Building the Kantorovich potential of three dipoles on 8 sites of a kagome lattice

A finite lattice model has three dipoles, at most one per site. Along two unit vectors at 60°, the sites are A (3,0), B (2,1), C (1,2), D (2,2), E (3,2), F (0,4), G (1,4), H (2,4). The dipolar pair energy 200/r³ is rounded to w = 200, 38, 25, 11, 7, 5, 4 at squared distances r² = 1, 3, 4, 7, 9, 12, 13. The mean occupations are ρ = A 0.15, B 0.2, C 0.35, D 0.3, E 0.2, F 0.95, G 0.55, H 0.3. A plan is a mixture of configurations (lists of occupied sites) with these means, and V is the least mean repulsion of any plan. No quantum state with these occupations has less.

The pair energies are
    B   C   D   E  F   G   H
A 200  25  38  25  4   5   4
B     200 200  38 11  11   7
C         200  25 38  25  11
D             200 25  38  25
E                 11  25  38
F                    200  25
G                        200

Given any potential u on the sites, call a configuration's repulsion minus its sum of u its net energy. If c is the lowest of the 56 net energies, averaging gives V ≥ c + Σ u_i ρ_i. Start from the Hartree potential Σ_{j≠i} w_ij ρ_j, rounded: u = A 73, B 186, C 162, D 208, E 116, F 143, G 278, H 155. The lowest is BEG, with c = 74 − 186 − 116 − 278 = −506, so V ≥ −506 + 525.7 = 19.7.

If every lowest configuration has at most k dipoles in a set S, but ρ(S) > k, raising u on S by δ gains δ(ρ(S) − k), until a fuller configuration ties. Each step scans many sets for an S with a large gain. It lists the configurations that are lowest, then one that ties with them soonest and its present net energy.
1. S = F has ρ = 0.95 but gets none from BEG. BFH has 1 there, at 43 − 186 − 143 − 155 = −441, so δ = 65. Now u = (73, 186, 162, 208, 116, 208, 278, 155), c = −506, V ≥ 81.45.
2. S = FG has ρ = 1.5 but gets 1 from BEG, BFH. BFG has 2 there, at 222 − 186 − 208 − 278 = −450, so δ = 56. Now u = (73, 186, 162, 208, 116, 264, 334, 155), c = −562, V ≥ 109.45.
3. S = ACF has ρ = 1.45 but gets at most 1 from BEG, BFG, BFH. ACG has 2 there, at 55 − 73 − 162 − 334 = −514, so δ = 48. Now u = (121, 186, 210, 208, 116, 312, 334, 155), c = −610, V ≥ 131.05.
4. S = AEF has ρ = 1.3 but gets 1 from ACG, BFG, BFH. ACF has 2 there, at 67 − 121 − 210 − 312 = −576, so δ = 34. Now u = (155, 186, 210, 208, 150, 346, 334, 155), c = −644, V ≥ 141.25.
5. S = CDEFGH has ρ = 2.65 but gets 2 from ACF, ACG, BFG, BFH. CFH has 3 there, at 74 − 210 − 346 − 155 = −637, so δ = 7. Now u = (155, 186, 217, 215, 157, 353, 341, 162), c = −658, V ≥ 145.8.
6. S = AEFGH has ρ = 2.15 but gets 2 from ACF, ACG, BFG, BFH, CFH. AFG has 3 there, at 209 − 155 − 353 − 341 = −640, so δ = 18. Now u = (173, 186, 217, 215, 175, 371, 359, 180), c = −694, V ≥ 148.5.
7. S = CDEFG has ρ = 2.35 but gets at most 2 from ACF, ACG, AFG, BFG, BFH, CFH. CEF has 3 there, at 74 − 217 − 175 − 371 = −689, so δ = 5. Now u = (173, 186, 222, 220, 180, 376, 364, 180), c = −704, V ≥ 150.25.
8. S = DEGH has ρ = 1.35 but gets at most 1 from ACF, ACG, AFG, BFG, CEF, CFH. DFH has 2 there, at 75 − 220 − 376 − 180 = −701, so δ = 3. Now u = (173, 186, 222, 223, 183, 376, 367, 183), c = −707, V ≥ 151.3.
9. S = CDFG has ρ = 2.15 but gets 2 from ACG, AFG, BFG, CEF, CFH, DFH. DFG has 3 there, at 263 − 223 − 376 − 367 = −703, so δ = 4. Now u = (173, 186, 226, 227, 183, 380, 371, 183), c = −715, V ≥ 151.9.
10. S = EGH has ρ = 1.05 but gets 1 from ACG, AFG, BFG, CEF, CFH, DFG, DFH. CEG has 2 there, at 75 − 226 − 183 − 371 = −705, so δ = 10. Now u = (173, 186, 226, 227, 193, 380, 381, 193), c = −725, V ≥ 152.4.

The lowest configurations can now be mixed into ρ, and such a plan attains the bound:
probability | configuration | repulsion | sum of u
0.2 | BFG | 11 + 11 + 200 = 222 | 947
0.15 | AFG | 4 + 5 + 200 = 209 | 934
0.15 | CEF | 25 + 38 + 11 = 74 | 799
0.15 | CFH | 38 + 11 + 25 = 74 | 799
0.15 | DFG | 25 + 38 + 200 = 263 | 988
0.15 | DFH | 25 + 25 + 25 = 75 | 800
0.05 | CEG | 25 + 25 + 25 = 75 | 800
Hence V = 0.2·222 + 0.15·209 + 0.15·74 + 0.15·74 + 0.15·263 + 0.15·75 + 0.05·75 = 152.4, which is 110.52 below the mean field, Σ_{i<j} w_ij ρ_i ρ_j ≈ 262.92. Relative to that 110.52, the gap was 120% initially, 39% after step 2, 6.0% after step 5, 1.0% after step 8 and 0.45% after step 9.

Other starting points would have given:
trial potential | u, rounded | lowest | V ≥ | gap
zero | 0, 0, 0, 0, 0, 0, 0, 0 | AFH | 33 | 108%
the Fermi–Amaldi potential, 2/3 of Σ_{j≠i} w_ij ρ_j | 49, 124, 108, 139, 77, 96, 185, 103 | BEG | 38.9 | 103%
the potential of ρ less the one unit of charge nearest the site (its own first) | 13, 26, 56, 68, 37, 133, 188, 39 | CEG | 90 | 56%